Casimir bounds for spins 1 on an open chain of 5

All 5 sites have spin s = 1. H = Σ J Sᵢ·Sⱼ over 4 bonds:
J = 1 on 1–2, 2–3, 3–4, 4–5
Bound E₀, the lowest of its 243 energies, by splitting H into solvable pieces.

Bounds are rounded outwards (lower ones down, upper ones up). Gaps, the slack and its shares come from the printed numbers.

If H is a sum of pieces, E₀ is at least the sum of their lowest eigenvalues. S(A) sums the spins on the sites A, so S(A)² = Σ s(s+1) + 2Σ Sᵢ·Sⱼ. Two such spins of sizes a and b, coupled to c (written a ⊗ b → c), have S(A)·S(B) = [c(c+1) − a(a+1) − b(b+1)]/2. Images are under (1 5)(2 4).

Minimizing each bond, E₀ ≥ −4×1×(1 + 1) = −8. That would need S₂·S(1,3) = −2×2 = −4, below its minimum −3.

A star is a site with some of its neighbours. A linear program shares the couplings among stars:
  S₂·S(1,3) ≥ −1×(2 + 1) = −3; likewise S₄·S(3,5)
So E₀ ≥ −2×3 = −6.

Any state's mean energy bounds E₀ from above. A collinear state with 2, 4 down satisfies every bond and gives −4×1 = −4. In a coupled state Sᵢ acts as gᵢS(A) (projection theorem), with g = 1 at first. Joining A to B adds the energy K times the product S(A)·S(B), where K = Σ J gᵢgⱼ over the bonds between them:
  Align S(3,5) to 2: g = 1/2.
  S(3,5) with S₄, 2 ⊗ 1 → 1: product (2 − 6 − 2)/2 = −3, K = 2×1×(1/2) = 1, energy −3; g scales by (6 − 3)/2 = 3/2 and −1/2.
  S₁ with S(3,4,5), 1 ⊗ 1 → 2: product (6 − 2 − 2)/2 = 1, K = 0, energy 0; g scales by 1/2 and 1/2.
  S(1,3,4,5) with S₂, 2 ⊗ 1 → 1: product (2 − 6 − 2)/2 = −3, K = 1×(1/2) + 1×(3/8) = 0.875, energy −2.625.
So E₀ ≤ −3 − 2.625 = −5.625, with S = 1.

method | certified E₀ | relative gap to −5.8302
4 bonds | ≥ −8.0000 | 37%
+ 3 stars | ≥ −6.0000 | 2.9%
+ mixtures of S(A)², S(B)², S(A)·S(B) (<0.1 s) | ≥ −6.0000 | 2.9%
SDP, ⟨O†O⟩ ≥ 0 for O linear in the spins (6 moments, <0.1 s) | ≥ −8.0001 | 37%
SDP, O quadratic (37 moments, <0.1 s) | ≥ −5.8582 | 0.48%
collinear | ≤ −4.0000 | 31%
coupled | ≤ −5.6250 | 3.5%
diagonalization (blocks ≤ 15, <0.1 s) | −5.8303 to −5.8302 | 0

Uncertified ⟨Sᵢ·Sⱼ⟩, averaged over images, in the ground state (coupled state in brackets): −1.594 (−1.500) on 1–2, −1.321 (−1.313) on 2–3. The last split's slack, −5.8302 + 6 = 0.1698, divides among its pieces by how far their means in that state (from unrounded correlations) exceed their minima:
piece | mean | minimum | share with images
S₂·S(1,3) | −2.915 | −3 | 100%

Diagonalization finds S = 1 for the ground state. It puts other total spins, led by 0, above −5.2836, so at least 0.5466 higher.